Bottom of the lowest band, from local energies, in a hexagonal lattice with plane group p31m

A particle in the infinite continuum has H = −∇² + V, where

V = −1.5 C₁ + 1.5 C₂ − 0.6 C₃
C₁ = cos(2x − y) + cos(x − 2y) + cos(x + y)
C₂ = sin(2x − y) − sin(x − 2y) − sin(x + y)
C₃ = sin(3x − 2y) + sin(3x − y) − sin(2x − 3y) − sin(2x + y) − sin(x − 3y) − sin(x + 2y)

The coordinates are the phases bᵢ·r of the cell's reciprocal basis, so ∇² = ∂x² + ∂x∂y + ∂y², with energies in units of ħ²b₁²/2m. Reciprocal vectors G = (h, j) have integer entries, and |G|² = h² + hj + j². Bound the least energy E₀, which is measured from V's mean.

Bounds are rounded outwards (lower ones down, upper ones up). Percentages come from the printed numbers.

Term by term V ≥ −(1.5×3 + 1.5×3 + 0.6×6) = −12.6, and subdividing the cell proves V ≥ v = −4.51. To improve on E₀ ≥ −4.51, write H = (∇ + ∇S)†·(∇ + ∇S) + ε, with S real and periodic. Here ε = V + ∇²S − |∇S|² is the local energy of exp(−S). The first term is nonnegative and annihilates exp(−S), so min ε ≤ E₀ ≤ max ε (Barta).

Build S from C₁, C₂ and C₃. Each symmetrized wave C below has −∇²C = tC, so its coefficient in ∇Cᵢ·∇Cⱼ is that in CᵢCⱼ times (tᵢ + tⱼ − t)/2.

wave | t | size at most
C₁ | 3 | 3
C₂ | 3 | 3
C₃ | 7 | 6
C₄ = cos x + cos y + cos(x − y) | 1 | 3
C₅ = cos 2x + cos 2y + cos(2x − 2y) | 4 | 3
C₆ = cos(3x − 2y) + cos(3x − y) + cos(2x − 3y) + cos(2x + y) + cos(x − 3y) + cos(x + 2y) | 7 | 6
C₇ = cos 3x + cos 3y + cos(3x − 3y) | 9 | 3
C₈ = cos(4x − 2y) + cos(2x − 4y) + cos(2x + 2y) | 12 | 3
C₉ = sin(4x − 2y) − sin(2x − 4y) − sin(2x + 2y) | 12 | 3
C₁₀ = cos(4x − 3y) + cos(4x − y) + cos(3x − 4y) + cos(3x + y) + cos(x − 4y) + cos(x + 3y) | 13 | 6
C₁₁ = sin(4x − 3y) + sin(4x − y) − sin(3x − 4y) − sin(3x + y) − sin(x − 4y) − sin(x + 3y) | 13 | 6
C₁₂ = cos 4x + cos 4y + cos(4x − 4y) | 16 | 3
C₁₃ = cos(5x − 3y) + cos(5x − 2y) + cos(3x − 5y) + cos(3x + 2y) + cos(2x − 5y) + cos(2x + 3y) | 19 | 6
C₁₄ = sin(5x − 3y) + sin(5x − 2y) − sin(3x − 5y) − sin(3x + 2y) − sin(2x − 5y) − sin(2x + 3y) | 19 | 6
C₁₅ = cos(5x − 4y) + cos(5x − y) + cos(4x − 5y) + cos(4x + y) + cos(x − 5y) + cos(x + 4y) | 21 | 6
C₁₆ = cos 5x + cos 5y + cos(5x − 5y) | 25 | 3
C₁₇ = cos(6x − 3y) + cos(3x − 6y) + cos(3x + 3y) | 27 | 3
C₁₈ = cos(6x − 4y) + cos(6x − 2y) + cos(4x − 6y) + cos(4x + 2y) + cos(2x − 6y) + cos(2x + 4y) | 28 | 6

C₁² = 3/2 + C₁ + C₇ + (1/2) C₈, so |∇C₁|² = 9/2 + (3/2) C₁ − (3/2) C₇ − (3/2) C₈
C₁C₂ = −C₂ + (1/2) C₉, so ∇C₁·∇C₂ = −(3/2) C₂ − (3/2) C₉
C₁C₃ = −(1/2) C₃ + (1/2) C₁₁ + (1/2) C₁₄, so ∇C₁·∇C₃ = −(3/4) C₃ − (3/4) C₁₁ − (9/4) C₁₄
C₂² = 3/2 − C₁ + C₇ − (1/2) C₈, so |∇C₂|² = 9/2 − (3/2) C₁ − (3/2) C₇ + (3/2) C₈
C₂C₃ = C₄ − C₅ − (1/2) C₆ + (1/2) C₁₀ + C₁₂ − (1/2) C₁₃, so ∇C₂·∇C₃ = (9/2) C₄ − 3 C₅ − (3/4) C₆ − (3/4) C₁₀ − 3 C₁₂ + (9/4) C₁₃
C₃² = 3 + C₄ − C₁ − C₆ − C₈ + C₁₂ + C₁₅ + C₁₆ − C₁₇ − (1/2) C₁₈, so |∇C₃|² = 21 + (13/2) C₄ − (11/2) C₁ − (7/2) C₆ − C₈ − C₁₂ − (7/2) C₁₅ − (11/2) C₁₆ + (13/2) C₁₇ + (7/2) C₁₈

For S = s₁C₁ + s₂C₂ + s₃C₃, ε has mean −4.5 s₁² − 4.5 s₂² − 21 s₃², and its terms include C₁ times −1.5 − 3 s₁ − 1.5 s₁² + 1.5 s₂² + 5.5 s₃², C₂ times 1.5 − 3 s₂ + 3 s₁s₂ and C₃ times −0.6 − 7 s₃ + 1.5 s₁s₃.

The coefficients −0.5, 0.5 and −3/35 would make ∇²S cancel V. Tuned for a term-by-term estimate, S = −0.36 C₁ + 0.36 C₂ gives
ε = −1.1664 − 0.42 C₁ + 0.0312 C₂ − 0.6 C₃ + 0.3888 C₇ − 0.3888 C₉.
The waves add up to at most 7.287 in size, so E₀ ≥ −8.46, which is no better than v.

Tuned for the true minimum, S = −0.3 C₁ + 0.2 C₂ − 0.044 C₃ gives
ε = −0.625656 − 0.664352 C₁ + 0.72 C₂ − 0.2722 C₃ + 0.066616 C₄ − 0.0528 C₅ − 0.006424 C₆ + 0.195 C₇ + 0.076936 C₈ − 0.18 C₉ − 0.0132 C₁₀ + 0.0198 C₁₁ − 0.050864 C₁₂ + 0.0396 C₁₃ + 0.0594 C₁₄ + 0.006776 C₁₅ + 0.010648 C₁₆ − 0.012584 C₁₇ − 0.006776 C₁₈.
Subdivision proves −1.94 ≤ ε ≤ 3.6 everywhere.

Since min ε is concave in S, it can be maximized numerically, and then proved by subdivision. The listed waves join S in order of their terms' sizes in the last ε above. The shortfall is measured from the upper end of −1.5414 ≤ E₀ ≤ −1.5413, which Ritz's method and a Schur complement give in 468 fully symmetric functions (the ground state is positive, so it has that symmetry).

waves in S | rounded coefficients of C₁, C₂, C₃ | E₀ ≥ | relative shortfall | time
C₁, C₂ and C₃ | −0.31, 0.21, −0.044 | −1.934 | 25% | 30 ms
+ C₇, C₉ | −0.36, 0.26, −0.050 | −1.761 | 14% | 62 ms
+ C₈, C₁₃, C₁₄ | −0.38, 0.27, −0.058 | −1.684 | 9.3% | 0.1 s
+ C₄, C₅, C₁₀, C₁₁, C₁₂ | −0.41, 0.25, −0.064 | −1.654 | 7.3% | 0.2 s
+ C₆, C₁₅, C₁₆, C₁₇, C₁₈ | −0.39, 0.26, −0.057 | −1.618 | 5.0% | 0.4 s
+ 18 more from the previous row's ε | −0.41, 0.26, −0.065 | −1.577 | 2.3% | 4.0 s

Add one wave to C₁, C₂ and C₃ and optimize again, for six of the 15 others. C₈ with a rounded coefficient of 0.012 gives E₀ ≥ −1.849 (removing 22% of the shortfall), C₉ with −0.0068 gives −1.863 (18%), C₁₃ with −0.0023 gives −1.905 (7.4%) and C₁₄ with 0.0029 gives −1.890 (11%). C₄ and C₇ each remove little or nothing.

Second-order perturbation theory gives −1.5²×(3/2)/3 − 1.5²×(3/2)/3 − 0.6²×3/7 ≈ −2.404, which is provably too low, by about 56% of |E₀|.